A stack of three layers of electrons and holes

Fermions with the Coulomb interaction fill parallel planes, each with density 1/(πr_s²) and a neutralizing background in that plane, with no tunnelling. In Hartree units, we bound the ground-state energy per particle, ε, for d = 1.5, 4 and 10.

Layer | Height z | Charge | r_s | Flavours | Principal masses
1 | 0 | −1 | 5 | 4 | 0.5, 1
2 | d | 1 | 3 | 2 | 1, 5
3 | 2d | −1 | 5 | 2 | 1, 2

Bounds on ε are rounded outwards (lower ones down, upper ones up). Gaps and the trial's gain come from the printed numbers.

A layer with ν flavours has kinetic energy at least t = 1/(ν m r_s²), and its Fermi sea has the exchange energy −8/(3π√ν r_s), with m the masses' geometric mean and exchange reduced by the ellipse. From above, each layer is independently a sea, a polarized sea or a crystal (a polarized determinant of Gaussians on a triangular lattice). Let x be its share of the particles.

Layer | Share x | t | Exchange | Best state | Kinetic | Potential
1 | 9/43 | 0.014142 | −0.0842 | polarized | 0.0566 | −0.1685
2 | 25/43 | 0.024845 | −0.192 | polarized | 0.0497 | −0.2719
3 | 9/43 | 0.014142 | −0.119 | crystal | 0.0380 | −0.1836
So Σxt = 0.02036 and ε ≤ −0.183.

From below (Onsager, Lieb–Narnhofer), smear each charge of layer i, and its background, over a ball of radius Rᵢ, and let zᵢⱼ be the layers' distances. By Newton's theorem that can only lower repulsion, and leaves attraction alone if Rᵢ + Rⱼ ≤ zᵢⱼ. The smeared energy is positive, once the self-energies 3x/(5R) are added. A sheet's potential is −2πn|z|, so unsmearing the backgrounds costs xᵢ⟨|zᵢⱼ + h − h′| − zᵢⱼ⟩/r_s,j² for each ordered pair of layers, h and h′ being heights in their balls. Within a layer that's 18xR/(35r_s²). For hollow shells 3/5 and 18/35 become 1/2 and 2/3.

d = 1.5 | 1 | 2 | 3
R | 0.7 | 0.8 | 0.7
R/r_s | 0.14 | 0.27 | 0.14
self-energy | 0.17940 | 0.43605 | 0.17940
own background | 0.00301 | 0.02658 | 0.00301
Opposite charges about touch for 1–2 (0.7 + 0.8 ≤ 1.5) and 2–3 (0.8 + 0.7 ≤ 1.5). No two layers' balls overlap. So ε ≥ 0.02036 − 0.79485 − 0.03260, which certifies −0.808.

d = 4 | 1 | 2 | 3
R | 2 | 2 | 2
R/r_s | 0.40 | 0.67 | 0.40
self-energy | 0.06279 | 0.17442 | 0.06279
own background | 0.00861 | 0.06645 | 0.00861
Opposite charges about touch for 1–2 (2 + 2 ≤ 4) and 2–3 (2 + 2 ≤ 4). No two layers' balls overlap. So ε ≥ 0.02036 − 0.30000 − 0.08367, which certifies −0.364.

d = 10 | 1 | 2 | 3
R | 5.4 | 3.2 | 5.4
R/r_s | 1.1 | 1.1 | 1.1
self-energy | 0.02326 | 0.10901 | 0.02326
own background | 0.02325 | 0.10631 | 0.02325
No two layers' balls overlap. So ε ≥ 0.02036 − 0.15553 − 0.15281, which certifies −0.288.

ε ≥ | d = 1.5 | d = 4 | d = 10
equal shells | −0.687 (R = 0.75) | −0.339 (R = 2) | −0.309 (R = 3)
unequal shells | −0.685 | −0.338 | −0.301
unequal balls | −0.808 | −0.364 | −0.288
best gap/0.203, the trial's gain over Σxt | 247% | 76% | 52%